TM gap above band 3 of a centred rectangular photonic crystal of round rods, with plane group cm

Light in the plane of an infinite crystal obeys −∇²E = (2πν)² εE, for the field perpendicular to the plane, where ν is 1 over the vacuum wavelength. The cell is spanned by perpendicular vectors of lengths 1 and 1.25, with the extra translation (1/2, 1/2). With centres in fractional coordinates, ε = 12 in discs of radius 0.1 centred at (1/4, 1/4) and (1/4, 3/4); ε = 12 in a disc of radius 0.07 centred at (0, 0.95); and ε = 1 elsewhere. Bound max ν₃(k) and min ν₄(k) over the Brillouin zone.

Bounds, including that on |k|, are rounded outwards (lower ones down, upper ones up). So are the percentages that bound gap/midgap, which come from the printed bounds on ν.

Wave vectors are listed in the reciprocal basis, so exp(2πi G·r) is periodic for integers G = (h, j) with h + j even, and |G|² = h² + 0.64j². The discs fill f = 4×π×0.1²/1.25 ≈ 0.10053 and 2×π×0.07²/1.25 ≈ 0.02463 of the cell. So ε has mean 2.377 and Fourier coefficients 11 × Σ f F S, where F = 2J₁(x)/x at x = 2π|G| × radius, and S is the mean of exp(−2πi G·r) over the centres. These are the first few, with each entry calculated from unrounded values:

G | G² | x | F | S | coefficient
(1, 1) | 1.64 | 0.80, 0.56 | 0.921, 0.961 | 0, 0.951 + 0.309i | 0.248 + 0.080i
(0, 2) | 2.56 | 1.01, 0.70 | 0.879, 0.939 | −1, 0.809 + 0.588i | −0.766 + 0.150i
(2, 0) | 4 | 1.26, 0.88 | 0.815, 0.906 | −1, 1 | −0.656
(2, 2) | 6.56 | 1.61, 1.13 | 0.709, 0.850 | 1, 0.809 + 0.588i | 0.971 + 0.135i
(1, 3) | 6.76 | 1.63, 1.14 | 0.702, 0.845 | 0, 0.588 + 0.809i | 0.135 + 0.185i
(3, 1) | 9.64 | 1.95, 1.37 | 0.594, 0.784 | 0, 0.951 + 0.309i | 0.202 + 0.066i
(0, 4) | 10.24 | 2.01, 1.41 | 0.573, 0.772 | 1, 0.309 + 0.951i | 0.698 + 0.199i

Write [g] for a function's matrix in the kept plane waves. Ritz's method, with [ε], gives upper bounds. By Cauchy–Schwarz, multiplication by a positive g is at least the operator that is [1/g]⁻¹ on those waves and 0 on the rest. Apply that to g = c − ε, with a constant c > 12. The omitted waves then decouple and see ε = c. So replacing [ε] by c − [1/g]⁻¹ gives lower bounds, so long as each omitted wave has |k + G|² ≥ cν².

Symmetry and time reversal leave 1/4 of the zone, a quadrilateral with corners Γ = (0, 0), (0, 1), (41/50, 0) and (9/50, 1). There |k| ≤ 0.820, so c = (least omitted |G| − 0.820)²/1.01², rounded down, serves up to ν = 1.01. Where a coarse search puts the edges:

waves | next G² | c | ν₃ at Γ | ν₄ at (0, 1) | time
17 | 9.64 | 5.11 | ≤ 0.724, no lower bound | ≤ 0.839, no lower bound | 5 ms
41 | 23.04 | 15.5 | [0.613, 0.690] | [0.722, 0.818] | 12 ms
131 | 66.56 | 52.7 | [0.6735, 0.6806] | [0.7980, 0.8041] | 86 ms
349 | 179.84 | 155 | [0.6787, 0.6802] | [0.8022, 0.8035] | 1.0 s

With 349 waves, the symmetry points and corners have:

k | vacuum ν² | ν₃ | ν₄
Γ | 0, 41/25 (×4) | [0.678, 0.681] | [0.946, 0.949]
(1/2, 1/2) | 0.41 (×2), 1.69 (×2) | [0.649, 0.651] | [0.891, 0.893]
(0, 1) | 16/25 (×2), 1 (×2) | [0.548, 0.551] | [0.802, 0.804]
(41/50, 0) | 0.67 (×3), 1.39 | [0.568, 0.570] | [0.816, 0.819]

The quadratic form is convex in k. So on a triangle, the top Ritz value in the centre's three lowest states is greatest at a corner, and bounds ν₃ from above. Five triangles give ν₃ ≤ 0.7367, as the two worst cells each keep the better bound that the same test gave on a larger cell, from which they were cut:

corners | its ν there | bound kept from a larger cell
Γ, (0, 1/2), (9/100, 1/2) | 0.7095, 0.6402, 0.6417 | –
Γ, (1/2, 1/2), (9/50, 1) | 0.7436, 0.6725, 0.6182 | 0.7367 on Γ, (41/50, 0), (9/50, 1)
Γ, (41/50, 0), (1/2, 1/2) | 0.7514, 0.6173, 0.6743 | 0.7367 on Γ, (41/50, 0), (9/50, 1)
(0, 1/2), (0, 1), (9/100, 1/2) | 0.6394, 0.5663, 0.6424 | –
(9/100, 1/2), (0, 1), (9/50, 1) | 0.6593, 0.5552, 0.5748 | –

For ν₄, take the lower-bound form, replace it by its tangent in k at the centre, and add a large penalty, of rank three, on its own three lowest states there. The least eigenvalue is then at most ν₄², and concave in k, so it's least at a corner. Five triangles give ν₄ ≥ 0.7556:

corners | its ν there
Γ, (0, 1), (9/50, 1) | 0.8588, 0.7556, 0.7611
Γ, (41/100, 0), (1/2, 1/2) | 0.9035, 0.8861, 0.8343
Γ, (1/2, 1/2), (9/100, 1/2) | 0.9061, 0.8356, 0.8636
(9/100, 1/2), (1/2, 1/2), (9/50, 1) | 0.8492, 0.8587, 0.7728
(41/100, 0), (41/50, 0), (1/2, 1/2) | 0.8792, 0.7774, 0.8548

Now bisect the worst cell repeatedly, each half keeping its parent's bound if that is better.

triangles | max ν₃ ≤ | min ν₄ ≥ | gap/midgap ≥ | time
2 + 2 | 0.7777 | 0.6354 | not proved | 0.7 s
5 + 5 | 0.7367 | 0.7556 | 2.5% | 2.2 s
20 + 20 | 0.6848 | 0.7978 | 15.2% | 9.1 s
80 + 80 | 0.6802 | 0.8022 | 16.4% | 38 s

So 0.6802 < ν < 0.8022 has no TM mode. Conversely ν₃ ≥ 0.6787 at Γ and ν₄ ≤ 0.8035 at (0, 1), which encloses both edges and limits the ratio to 16.9%. Before rounding, the cutoff's uncertainty in those two levels makes up nearly all of the enclosures' combined width. Those two Ritz states hold 89% and 38% of their electric energy where ε = 12.

TE modes fill this gap: band 2 runs from below 0.584 at (1/2, 1/2) to above 0.966 at Γ.

With 143 waves and other sizes:

radius | max ν₃ | min ν₄
0.085, 0.055 | [0.756, 0.771] | [0.852, 0.859]
0.095, 0.065 | [0.696, 0.708] | [0.815, 0.824]
0.105, 0.075 | [0.647, 0.658] | [0.774, 0.784]
0.115, 0.085 | [0.608, 0.617] | [0.731, 0.742]

Raising ε anywhere lowers every frequency, so 0.708 < ν < 0.774 stays free of TM modes even if each radius errs independently by up to 0.005.